A particle on a graph of six sites and ten bonds with three leads

A particle hops with amplitude −1 along the bonds 1–2, 1–3, 1–4, 2–4, 2–5, 3–4, 3–5, 3–6, 4–5, 5–6, and along semi-infinite chains: one at site 1, one at site 2 and one at site 6. The graph's sites have energies ε, and the chains' sites 0. Is the bottom of the spectrum, E₀, a bound state below the band edge −2?
  (a) ε = (0, 1, 2, 0, 0, 2)
  (b) ε = (0, 0, 0, 0, 0, 0)
  (c) ε = (1, 0, 2, 3, 0, 1)
  (d) ε = (1, 0, 1, 1, 0, 0)

Bounds are rounded outwards (lower ones down, upper ones up). Percentages come from the rounded numbers as printed.

(a) No hopping is positive, so for any positive ψ, H minus the ratios Hψ/ψ is a sum of squares. The least ratio is therefore a lower bound, even if ψ is not normalizable. Let ψ change by a factor x with each step out along a chain, where the ratio is then −x − 1/x. With x = 3/8 and ψ = (20, 17, 14, 23, 20, 8), Hψ on the graph is
  −17 − 14 − 23 − 15/2 = −123/2, 17 − 20 − 23 − 20 − 51/8 = −419/8, 28 − 20 − 23 − 20 − 8 = −43, −20 − 17 − 14 − 20 = −71, −17 − 14 − 23 − 8 = −62, 16 − 14 − 20 − 3 = −21
The least ratio is −31/10 there and −73/24 outside, so E₀ ≥ −31/10 = −3.1.

For an upper bound, take x = 1/3 and ψ = (6, 5, 4, 7, 6, 2). A chain at site i has the amplitudes ψᵢx, ψᵢx², …, which add ψᵢ²x²/(1 − x²) to the squared norm and −2ψᵢ²x/(1 − x²) to the energy. Over the chains Σψᵢ² = 65, so ⟨H⟩ = [−2(30 + 24 + 42 + 35 + 30 + 28 + 24 + 8 + 42 + 12) + 25 + 32 + 8 − 65·(3/4)]/[166 + 65·(1/8)] = −610/199 ≤ −3.0653. As that is below −2, the particle binds.

Hence −3.1 ≤ E₀ ≤ −3.0653, a gap of 3.3% of the trial state's binding energy (3.0653 − 2 = 1.0653). Numerically (uncertified) E₀ ≈ −3.0687, so the lower bound has 90% of the slack.

(b) With x = 1/3 and ψ = (12, 12, 13, 14, 13, 8), Hψ is
  −12 − 13 − 14 − 4 = −43, −12 − 14 − 13 − 4 = −43, −12 − 14 − 13 − 8 = −47, −12 − 12 − 13 − 13 = −50, −12 − 13 − 14 − 8 = −47, −13 − 13 − 8/3 = −86/3
The least ratio is −47/13 there and −10/3 outside, so E₀ ≥ −47/13 ≥ −3.6154.

For an upper bound, take x = 1/3 and ψ = (7, 7, 8, 8, 8, 5). Over the chains Σψᵢ² = 123, so ⟨H⟩ = [−2(49 + 56 + 56 + 56 + 56 + 64 + 64 + 40 + 64 + 40) − 123·(3/4)]/[315 + 123·(1/8)] = −9458/2643 ≤ −3.5785. As that is below −2, the particle binds.

Hence −3.6154 ≤ E₀ ≤ −3.5785, a gap of 2.3% of the trial state's binding energy (3.5785 − 2 = 1.5785). Numerically E₀ ≈ −3.5819, so the lower bound has 91% of the slack.

(c) With x = 4/9 and ψ = (8, 12, 7, 7, 12, 6), Hψ is
  8 − 12 − 7 − 7 − 32/9 = −194/9, −8 − 7 − 12 − 16/3 = −97/3, 14 − 8 − 7 − 12 − 6 = −19, 21 − 8 − 12 − 7 − 12 = −18, −12 − 7 − 7 − 6 = −32, 6 − 7 − 12 − 8/3 = −47/3
The least ratio is −19/7 there and −97/36 outside, so E₀ ≥ −19/7 ≥ −2.7143.

For an upper bound, take x = 4/9 and ψ = (6, 9, 5, 5, 9, 4). Over the chains Σψᵢ² = 133, so ⟨H⟩ = [−2(54 + 30 + 30 + 45 + 81 + 25 + 45 + 20 + 45 + 36) + 36 + 50 + 75 + 16 − 133·(72/65)]/[264 + 133·(16/65)] ≤ −2.6701. As that is below −2, the particle binds.

Hence −2.7143 ≤ E₀ ≤ −2.6701, a gap of 6.6% of the trial state's binding energy (2.6701 − 2 = 0.6701). Numerically E₀ ≈ −2.6727, so the lower bound has 94% of the slack.

(d) With x = 4/11 and ψ = (13, 18, 15, 16, 20, 13), Hψ is
  13 − 18 − 15 − 16 − 52/11 = −448/11, −13 − 16 − 20 − 72/11 = −611/11, 15 − 13 − 16 − 20 − 13 = −47, 16 − 13 − 18 − 15 − 20 = −50, −18 − 15 − 16 − 13 = −62, −15 − 20 − 52/11 = −437/11
The least ratio is −47/15 there and −137/44 outside, so E₀ ≥ −47/15 ≥ −3.1334.

For an upper bound, take x = 1/3 and ψ = (5, 7, 6, 6, 8, 5). Over the chains Σψᵢ² = 99, so ⟨H⟩ = [−2(35 + 30 + 30 + 42 + 56 + 36 + 48 + 30 + 48 + 40) + 25 + 36 + 36 − 99·(3/4)]/[235 + 99·(1/8)] = −6138/1979 ≤ −3.1015. As that is below −2, the particle binds.

Hence −3.1334 ≤ E₀ ≤ −3.1015, a gap of 2.9% of the trial state's binding energy (3.1015 − 2 = 1.1015). Numerically E₀ ≈ −3.1055, so the lower bound has 87% of the slack.